Free energy of a spin-3/2 Heisenberg cluster of five sites

Quantum spins a, b, c, d, e of size 3/2 have H = ΣJ S·S′ = 2 (a·e + b·c) + b·d + c·d + d·e. With ħ and Boltzmann's constant 1, bound F = −T ln Z at T = 4.

Bounds are rounded outwards (lower ones down, upper ones up), and the gaps between them come from the printed numbers.

There are 4⁵ = 1024 states. With X = S(S + 1) = 15/4, the means mₙ of Hⁿ over them are m₁ = 0, m₂ = ΣJ²XX′/3 = (2×4×(15/4)² + 3×(15/4)²)/3 = 825/16 and, with one triangle, bcd, m₃ = (2/3)ΣΠ(JX) − ΣJ³XX′/6 = (2/3)(3375/32) − (4275/16)/6 = 825/32. Exact integer traces give the next ones as 1690425/256, 1989675/256, 4721994465/4096, 15284900295/8192.

Adding angular momenta, 2 a·e ≥ −15/2, 2 b·c ≥ −15/2 and d·(b + c + e) ≥ −33/4, so H ≥ −93/4. Parallel spins give the ceiling 63/4.

Z/1024 is the mean over the spectrum of φ(x) = exp(−(1/4)x), whose derivatives alternate in sign. A Gauss, Radau or Lobatto rule replaces the spectrum by a few weighted nodes with the same first K moments. It fixes none, one or both of those two ends as nodes, and the others are the roots of an orthogonal polynomial. By Hermite's remainder it overestimates Z if it has a node at −93/4, and otherwise underestimates it.
K = 2: Radau gives (275/3158) φ(−93/4) + 0.9129 φ(275/124) ≈ 29.124 + 0.524, so F ≥ −41.284.
   Radau gives 0.82791 φ(−275/84) + (275/1598) φ(63/4) ≈ 1.8769 + 0.0034, so F ≤ −30.251.
K = 3: Lobatto gives 0.03613 φ(−93/4) + 0.8406 φ(−1.311) + 0.1233 φ(63/4) ≈ 12.08 + 1.17 + 0.002, so F ≥ −38.063.
   Gauss, from the roots of 16x² − 8x − 825, gives 0.5174 φ((1 − √826)/4) + 0.4826 φ((1 + √826)/4) ≈ 2.9295 + 0.0752, so F ≤ −32.126.
K = 4: Radau, from the roots of 4272x² − 17264x − 186725, gives 0.013293 φ(−93/4) + 0.61520 φ(−4.8926) + 0.3715 φ(8.934) ≈ 4.446 + 2.090 + 0.040, so F ≥ −35.260.
   Radau, from the roots of 8048x² + 47216x − 247225, gives 0.332708 φ(−9.20426) + 0.6000 φ(3.337) + 0.06729 φ(63/4) ≈ 3.3220 + 0.2605 + 0.0013, so F ≤ −32.831.
K = 5: Lobatto, from the roots of x² + 2.7729x − 34.775, gives 0.005557 φ(−93/4) + 0.4238 φ(−7.444) + 0.5149 φ(4.671) + 0.05579 φ(63/4) ≈ 1.859 + 2.725 + 0.160 + 0.001, so F ≥ −33.955.
   Gauss, from the roots of x³ − 0.798957x² − 127.663x + 15.4150, gives 0.211213 φ(−10.9684) + 0.59605 φ(0.1207) + 0.19274 φ(11.65) ≈ 3.2779 + 0.5783 + 0.0105, so F ≤ −33.135.
K = 6: Radau, from the roots of x³ − 4.663924x² − 112.0439x + 184.3489, gives 0.002468 φ(−93/4) + 0.288450 φ(−9.37864) + 0.55805 φ(1.5768) + 0.1510 φ(12.47) ≈ 0.8254 + 3.0085 + 0.3762 + 0.0067, so F ≥ −33.483.
   Radau, from the roots of x³ + 7.7135x² − 77.722x − 246.08, gives 0.132660 φ(−12.3848) + 0.50567 φ(−2.6967) + 0.3209 φ(7.368) + 0.04079 φ(63/4) ≈ 2.9336 + 0.9923 + 0.0509 + 0.0008, so F ≤ −33.248.

Twenty traces took 0.4 s. Gaps are relative to −T ln 1024 − F, which is 5.57 at the last row's midpoint, and K = 11 is skipped.
K | F ≥ | F ≤ | gap
6 | −33.483 | −33.248 | 4.2%
7 | −33.337 | −33.281 | 1.0%
8 | −33.304 | −33.290 | 0.25%
9 | −33.2956 | −33.2929 | 0.048%
10 | −33.29394 | −33.29347 | 0.0084%
12 | −33.293592 | −33.293578 | 0.00025%
13 | −33.2935829 | −33.2935811 | 3.2×10⁻⁵%
For the lower bound at K = 6, the bond-by-bond floor −105/4 gives −33.569, and the floor −16.99 from a certified diagonalization gives −33.354.

The susceptibility has χT = tr M²e^(−H/T)/Z, with M = ΣSᶻ. The same rules bound that trace, on the spectrum weighted by M², and it is divided by the opposite bound on Z. The mean of M² over all states is ΣX/3 = 25/4, that of M²H is (2/9)ΣJXX′ = 175/8, and higher powers of H give 24025/64, 51455/16, 56702625/1024, 1279917285/2048. With K = 12:
T | F ≥ | F ≤ | χT ≥ | χT ≤
16 | −112.486 | −112.485 | 4.997 | 4.998
8 | −58.512 | −58.511 | 3.992 | 3.993
4 | −33.294 | −33.293 | 2.662 | 2.663
2 | −22.775 | −22.766 | 1.54 | 1.57
1 | −19.83 | −18.94 | 0.39 | 4.12